A lower bound from overlapping impurity models for a 12-site piece of the triangular lattice in the Hubbard model

The sites, with one orbital each, lie on a triangular grid:

 1   2       3
   4       5   6
 7   8   9  10  11
  12

The 18 nearest-neighbour bonds are 1–2, 5–6, 7–8–9–10–11, 1–4, 2–4, 3–5, 3–6, 4–7, 4–8, 5–9, 5–10, 6–10, 6–11, 7–12 and 8–12. The Hamiltonian is H = −t Σ hᵢⱼ + U Σ nᵢ↑nᵢ↓, where hᵢⱼ = Σσ (c†ᵢσ cⱼσ + h.c.) hops along a bond. Here t = 1 and U = 2, so energies are in units of t.

We bound E₀, the lowest energy of this finite lattice model with 11 electrons, by writing H as small impurity models plus free electrons.

Bounds are rounded outwards (lower ones down, upper ones up). Gaps and their percentages come from the printed numbers.

The one-electron levels are −3.312, −2.858, −1.571, −0.693, −0.618, 0.505, 0.800, 1, 1.396, 1.618, 1.649 and 2.085, so 11 free electrons leave an open shell, with one in the orbital at 0.505. The best determinant found gives −12.672 and a Lanczos vector of spin 1/2 over 731,808 determinants gives E₀ ≤ −13.270. The difference, 0.598, serves as the correlation energy.

Let P be the spin-summed density matrix of free electrons at a temperature τ. For τ = 0.3, the best of seven tried for single sites, the chemical potential is 0.27 and the occupations, each rounded from its full value, are over 1.99 (×3), 1.92, 1.90, 0.63, 0.29, 0.16, 0.05, 0.02 (×2) and under 0.01. In P, site i is tied to just one other orbital, its bath fᵢ ∝ Σ Pᵢⱼcⱼ over j ≠ i. Since 2n↑n↓ = (n − 1)² + (n − 1), we take from H, for each site, the two-orbital piece (nᵢ − 1)² − vΣσ(c†ᵢσfᵢσ + h.c.) + a(nᵢ − 1) + b(Σσ f†ᵢσfᵢσ − 1), with fᵢ normalized. What remains has no interaction, and the lowest energies of all the parts add up to a lower bound, although the fᵢ overlap. A piece's lowest energy is taken over all electron numbers. Below, fᵢ is row i of 100P, rounded and without its smallest entries, for the first of the equivalent sites; v, a and b are tuned; and the slack is the piece's mean in the symmetry-averaged trial state less its bound.

sites | fᵢ ∝ | v | a | b | energy ≥ | slack
1, 2 | 68c₂ + 50c₄ − 11c₁₂ − 10c₇ − 9c₈ − 3c₉ | 0.47 | 0.14 | −0.38 | −0.6119 | 0.045
3, 11 | 58c₅ + 55c₆ − 27c₁₁ − 26c₁₀ − 22c₉ + 6c₇ − 6c₈ + 4c₁₂ + 3c₄ | 0.36 | −0.07 | −0.02 | −0.3770 | 0.065
4 | 50c₁ + 50c₂ + 40c₇ + 34c₈ − 7c₁₂ − 4c₅ − 4c₁₀ + 3c₃ + 3c₆ + 3c₁₁ | 0.5 | −0.06 | −0.49 | −0.6502 | 0.112
5, 10 | 58c₃ + 49c₉ + 33c₆ + 30c₁₀ − 26c₁₁ − 7c₇ − 6c₁₂ − 4c₄ + 3c₈ | 0.47 | −0.08 | −0.36 | −0.5782 | 0.071
6 | 55c₃ + 55c₁₁ + 33c₅ + 33c₁₀ − 24c₉ − 11c₈ + 9c₇ + 6c₁₂ + 3c₄ | 0.68 | 0.26 | −0.07 | −0.9674 | 0.051
7 | 54c₁₂ + 50c₈ + 40c₄ − 15c₉ − 10c₁ − 10c₂ + 9c₆ − 7c₅ − 7c₁₀ + 6c₃ + 6c₁₁ | 0.43 | 0.02 | −0.37 | −0.5207 | 0.080
8 | 50c₇ + 46c₉ + 43c₁₂ + 34c₄ − 11c₆ − 9c₁ − 9c₂ − 6c₃ − 6c₁₁ + 3c₅ + 3c₁₀ | 0.63 | −0.19 | −0.66 | −0.8935 | 0.075
9 | 49c₅ + 49c₁₀ + 46c₈ − 24c₆ − 22c₃ − 22c₁₁ − 15c₇ − 9c₁₂ − 3c₁ − 3c₂ | 0.48 | 0.01 | 0.14 | −0.5853 | 0.057
12 | 54c₇ + 43c₈ − 11c₁ − 11c₂ − 9c₉ − 7c₄ − 6c₅ + 6c₆ − 6c₁₀ + 4c₃ + 4c₁₁ | 0.25 | −0.09 | −0.16 | −0.2156 | 0.103

The 12 pieces add up to at least −6.9669. H's one-body matrix less theirs has eigenvalues e = −1.826, −0.813, 0.219, 0.336, 0.341, 0.344, 0.346, 0.355, 0.401, 0.918, 1.071 and 1.508, and the remainder is Σ e(n − 1) over those orbitals, plus (U/2)(11 − 12) = −1. With 11 electrons Σ e(n − 1) is at least −6.342, so E₀ ≥ −1 − 6.342 − 6.9669 = −14.3089. The 12 pieces' slacks add up to 0.840, which is 81% of the 1.0389 between this and the upper bound.

With P unrounded, τ sets how far the baths reach. A piece can also be a bond with its baths (orthogonalized to it and each other), any one-body terms and tuned shares of U. Each bound is found and verified in about 0.3 s for sites and 1.3 s for bonds, and gaps are shares of the correlation energy.

τ | neighbours' share of Σ Pᵢⱼ², i ≠ j | E₀ ≥ from 12 sites | gap | E₀ ≥ from 18 bonds | gap
0.1 | 87% | −14.550 | 214% | −13.732 | 77%
0.2 | 88% | −14.358 | 182% | −13.729 | 77%
0.3 | 89% | −14.319 | 175% | −13.726 | 76%
0.5 | 93% | −14.330 | 177% | −13.721 | 75%
0.7 | 96% | −14.342 | 179% | −13.713 | 74%
1 | 99% | −14.357 | 182% | −13.705 | 73%
2 | 99.9% | −14.449 | 197% | −13.768 | 83%

Without baths, the bounds and gaps are −17.484 (705%) for sites, −16.461 (534%) for bonds, −14.709 (241%) for triples and −13.943 (113%) for connected sets of four. At best, −13.705 ≤ E₀ ≤ −13.270. At other U, the best of those temperatures give:

U | best determinant | E₀ ≤ | τ | E₀ ≥ from sites | gap | τ | E₀ ≥ from bonds | gap
0.5 | −16.3506 | −16.3881 | 0.3 | −16.6004 | 566% | 0.1 | −16.4446 | 151%
1 | −15.113 | −15.263 | 0.3 | −15.690 | 285% | 0.1 | −15.424 | 107%
4 | −8.352 | −10.239 | 1 | −12.460 | 118% | 2 | −11.263 | 54%
8 | −5.252 | −7.107 | 2 | −10.687 | 193% | 2 | −8.854 | 94%